The second heavy-hole miniband of a GaAs/AlGaAs superlattice with three layers in 5.2 nm

At zero in-plane momentum, a heavy hole's envelope u(z) has H = −(d/dz) p (d/dz) + V, with p = (38.1/m) meV nm² for a relative mass m. These model layers repeat without end:

layer | material | d (nm) | V (meV) | m
1 | Al0.4Ga0.6As | 1 | 200 | 0.39
2 | GaAs | 3 | 0 | 0.35
3 | Al0.1Ga0.9As | 1.2 | 50 | 0.36

Enclose miniband 2 for all Bloch vectors, in meV.

All bounds are rounded outwards (lower ones down, upper ones up). Widths, gaps and percentages come from the printed bounds.

A free (Neumann) cut lets u jump, so it can only lower the levels. A hard (Dirichlet) one forces u = 0, and can only raise them. Neither leaves any dependence on the Bloch vector. Cutting all three interfaces leaves boxes with levels V + p(jπ/d)², from j = 0 if free and j = 1 if hard. Here p ≈ 97.69, 108.9, 105.833 and pπ²/d² ≈ 964.2, 119.4, 725.4. Rounded outwards, the free levels start 0, 50, 119 and the hard ones 120, 478, 776.

Each level is certified by a count. A layer's solution with end values u and w gives ⟨H − E⟩ = a(u² + w²) − 2buw, where q = √(|E − V|/p), a = pq cot qd and b = pq/sin qd (hyperbolic if E < V). Adding these forms gives an exact Schur complement, a cyclic matrix in which neighbouring interfaces couple by −b (the last by +b if u is antiperiodic). So the levels below E number Σ ⌊qd/π⌋, over layers with E > V, plus that matrix's negative pivots (Wittrick–Williams).

By Floquet theory the bottom of miniband 2 is the second antiperiodic level. At E = 115.5, with p and q unrounded in the later columns:

layer | E − V | q | qd | a | b
1 | −84.5 | 0.9300 | 0.930 | 124.36 | 84.91
2 | 115.5 | 1.0301 | 3.090 | −2179.05 | 2181.93
3 | 65.5 | 0.7867 | 0.944 | 60.29 | 102.80

From the interface before layer 1, the diagonal is 184.65, −2054.69, −2118.76 and the corner entry 102.80. These rounded entries have pivots 185, −2094, 0.39, of the same signs as the exact ones, so the count is 0 + 1 = 1 and the bottom is above 115.5.

The top of miniband 2 is the second periodic level. At E = 179.3:

layer | E − V | q | qd | a | b
1 | −20.7 | 0.4603 | 0.460 | 104.50 | 94.33
2 | 179.3 | 1.2834 | 3.850 | 163.00 | −214.68
3 | 129.3 | 1.1053 | 1.326 | 29.17 | 120.56

From the interface before layer 1, the diagonal is 133.67, 267.50, 192.17 and the corner entry −120.56. These rounded entries have pivots 134, 201, −0.16, of the same signs as the exact ones, so the count is 1 + 1 = 2 and the top is below 179.3.

Bisecting on the same count gives the levels for each choice of cut:

cut at | bottom ≥ | top ≤ | excess over the last row's width | time
every interface | 50 | 478 | 572% | –
middle of layer 1 only | 115.59 | 179.68 | 0.68% | 49 ms on average
middle of layer 2 only | 52 | 201 | 134% | –
middle of layer 3 only | 115.5 | 214.3 | 55% | –
no cut | 115.59 | 179.25 | – | 30 ms

With no cut, the bottom is also at most 115.60 and the top at least 179.24, so the width lies in [63.64, 63.66]. Miniband 1 ends in [46.82, 46.83], so the gap below lies in [68.76, 68.78]. Miniband 3 starts in [237.02, 237.03], so the gap above lies in [57.77, 57.79].